Casimir inequalities for the spin-(2, ½, 2) Heisenberg isosceles triangular tube

Each cell n ∈ ℤ has spins aₙ, bₙ and cₙ of lengths 2, ½ and 2 (ħ = 1), and

H = Σₙ [2 (aₙ·aₙ₊₁ + bₙ·bₙ₊₁ + cₙ·cₙ₊₁) − 2 (aₙ·bₙ + bₙ·cₙ) + aₙ·cₙ].

Bound the ground-state energy per cell, e, in exact rationals by adding angular momenta.

Bounds are rounded outwards (lower ones down, upper ones up), but a fraction's decimal after ≈ is rounded to the nearest. The gap and percentages come from the printed bounds.

Averaged over n, let x = ⟨aₙ·aₙ₊₁ + cₙ·cₙ₊₁⟩/2, y = ⟨bₙ·bₙ₊₁⟩, z = ⟨aₙ·bₙ + bₙ·cₙ⟩/2 and u = ⟨aₙ·cₙ⟩, so that e = 4x + 2y − 4z + u. A block here is two groups of spins, with one coupling inside each and one between them. The pairs in a group of total length A add up to [A(A + 1) − Σs(s + 1)]/2, and groups of lengths A ≥ B have a scalar product in [−B(A + 1), AB]. A block's lowest level, averaged over its images under the lattice's symmetries, is a linear inequality on the means, and a linear program combines these.

Single bonds give x ≥ −6, y ≥ −3/4, z ≤ 1 and u ≥ −6, so e ≥ −24 − 3/2 − 4 − 6 = −71/2 = −35.5.

Blocks of three spins:
- a₂·(a₁ + a₃) ≥ −2×(4 + 1), so x ≥ −5 (the last optimum had −6).
- b₂·(b₁ + b₃) ≥ −½×(1 + 1), so y ≥ −1/2 (was −3/4).
- With a₁ + c₁ of length 0, 1, 2, 3 or 4, −2 b₁·(a₁ + c₁) + a₁·c₁ is at least −6, −6, −5, −3 or 0, so −4z + u ≥ −6 (was −10).
Then e = 4x + 2y + (−4z + u) ≥ −20 − 1 − 6 = −27. An optimal point is x = −5, y = −1/2, z = 1/4, u = −5.

Blocks of up to four spins:
- a₂·(a₁ + c₂ + a₃) ≥ −2×(6 + 1), so 2x + u ≥ −14 (was −15).
- With a₁ + c₁ of length 0, 1, 2, 3 or 4, −4 b₁·(a₁ + c₁) + a₁·c₁ is at least −6, −7, −7, −6 or −4, so −8z + u ≥ −7.
Then e = 3x + (1/2)(2x + u) + 2y + (1/2)(−8z + u) ≥ −15 − 7 − 1 − 7/2 = −53/2 = −26.5. An optimal point is x = −5, y = −1/2, z = 3/8, u = −4. Such blocks of five or six gain nothing in x, y, z and u alone.

Bring in the uncoupled p = ⟨aₙ·cₙ₊₁ + cₙ·aₙ₊₁⟩/2, q = ⟨aₙ·bₙ₊₁ + bₙ·aₙ₊₁ + bₙ·cₙ₊₁ + cₙ·bₙ₊₁⟩/4 and r = ⟨aₙ·aₙ₊₂ + cₙ·cₙ₊₂⟩/2, which must cancel in the end:
- Of the 18 choices of length for a₁ + c₁ + a₂ + c₂ and b₁ + b₂, −4 (b₁ + b₂)·(a₁ + c₁ + a₂ + c₂) + a₁·c₁ + a₁·a₂ + a₁·c₂ + c₁·a₂ + c₁·c₂ + a₂·c₂ + 6 b₁·b₂ is least at (0, 0), (3, 1) and (4, 1), the first giving 0 − 12 − 9/2 = −33/2, so x + 3y − 8z + u + p − 8q ≥ −33/4.
- With a₁ + c₂ + a₃ of length 0, 1, 2, 3, 4, 5 or 6, 3 a₂·(a₁ + c₂ + a₃) + a₁·c₂ + a₁·a₃ + c₂·a₃ is at least −9, −17, −24, −27, −29, −30 or −30, so 6x + 3u + 2p + r ≥ −30.
- With b₁ + a₂ of length 3/2 or 5/2, −5 c₁·(b₁ + a₂) + 4 b₁·a₂ is at least −15 − 6 = −21 or −25 + 4 = −21, so −5z − 5p + 4q ≥ −21.
- a₁·a₃ ≤ 2×2, so r ≤ 4.
Then e = (20/7)x + (2/49)(x + 3y − 8z + u + p − 8q) + (9/49)(6x + 3u + 2p + r) + (92/49)y + (20/49)(−8z + u) + (4/49)(−5z − 5p + 4q) − (9/49)r ≥ −100/7 − 33/98 − 270/49 − 46/49 − 20/7 − 12/7 − 36/49 = −2585/98 ≈ −26.3776. An optimal point is x = −5, y = −1/2, z = 159/392, u = −184/49, p = 178/49, q = −317/1568, r = 4.

All two-group blocks of up to six among seven consecutive spins (ordered a₁, b₁, c₁, a₂, …), with 10 unknowns, give e ≥ −1080/41 ≈ −26.3415 from 9 inequalities, a separate certificate that is not printed. The uncoupled p, q and r were picked with hindsight, by trying subsets of the means in this program's certificate.

From above, take products of blocks in which two groups at full length are coupled to their least total spin. The projection theorem gives the moments, and a bond between blocks has their product. Periods of 1, 2 and 3 cells were searched.
- Single spins, repeated every two cells: point a₁, b₁, c₂ up and c₁, a₂, b₂ down. Then x = −4, y = −1/4, z = (2×1 − 2×1)/4 = 0 and u = −4, so e ≤ −41/2 = −20.5.
- Pairs, repeated every two cells: couple b₁ with b₂ to a singlet, so that ⟨b₁·b₂⟩ = −3/4; point a₁, c₂ up and c₁, a₂ down. Then x = −4, y = (−3/4 + 0)/2 = −3/8, z = 0 and u = −4, so e ≤ −83/4 = −20.75.
- Up to four spins: nothing lower was found.

Numerically, weighted clusters of 7 spins certify e ≥ −26.621 (0.2 s for the best cluster tried), and a matrix-product state of bond dimension 32 certifies e ≤ −23.861 (2 s). The gap between the rational bounds −1080/41 (from all two-group blocks) and −83/4 is 5.59, about 23% of |e| ≈ 23.861.

The matrix-product state has x = −4.595, y = −0.400, z = 0.238, u = −3.729, p = 3.364, q = −0.222 and r = 3.582 (uncertified). Its excess over −2585/98, which includes its own error, is the sum of each inequality's slack times its multiplier:

inequality | slack | multiplier | product
x ≥ −5 | 0.405 | 20/7 | 1.157
x + 3y − 8z + u + p − 8q ≥ −33/4 | 1.962 | 2/49 | 0.080
6x + 3u + 2p + r ≥ −30 | 1.553 | 9/49 | 0.285
y ≥ −1/2 | 0.100 | 92/49 | 0.188
−8z + u ≥ −7 | 1.367 | 20/49 | 0.558
−5z − 5p + 4q ≥ −21 | 2.102 | 4/49 | 0.172
r ≤ 4 | 0.418 | 9/49 | 0.077

These products, from the rounded means, add up to 2.517.

With coupling J on the u bonds, e = 4x + 2y − 4z + Ju. Keep to coupled pairs. Other blocks then matter too:
- With a₁ + c₁ of length 0, 1, 2, 3 or 4, −8 b₁·(a₁ + c₁) + a₁·c₁ is at least −6, −9, −11, −12 or −12, so −16z + u ≥ −12.
- With a₁ + c₁ of length 0, 1, 2, 3 or 4, −6 b₁·(a₁ + c₁) + a₁·c₁ is at least −6, −8, −9, −9 or −8, so −12z + u ≥ −9.

J | optimal x, y, z, u | e ≥
0 to 1/4 | −5, −1/2, 1, 4 | −25 + 4J
1/4 to 1/3 | −5, −1/2, 3/4, 0 | −24
1/3 to 1/2 | −5, −1/2, 1/2, −3 | −23 − 3J
1/2 to 5/2 | −5, −1/2, 3/8, −4 | −45/2 − 4J
5/2 to 3 | −9/2, −1/2, 1/4, −5 | −20 − 5J
3 to 8 | −4, −1/2, 0, −6 | −17 − 6J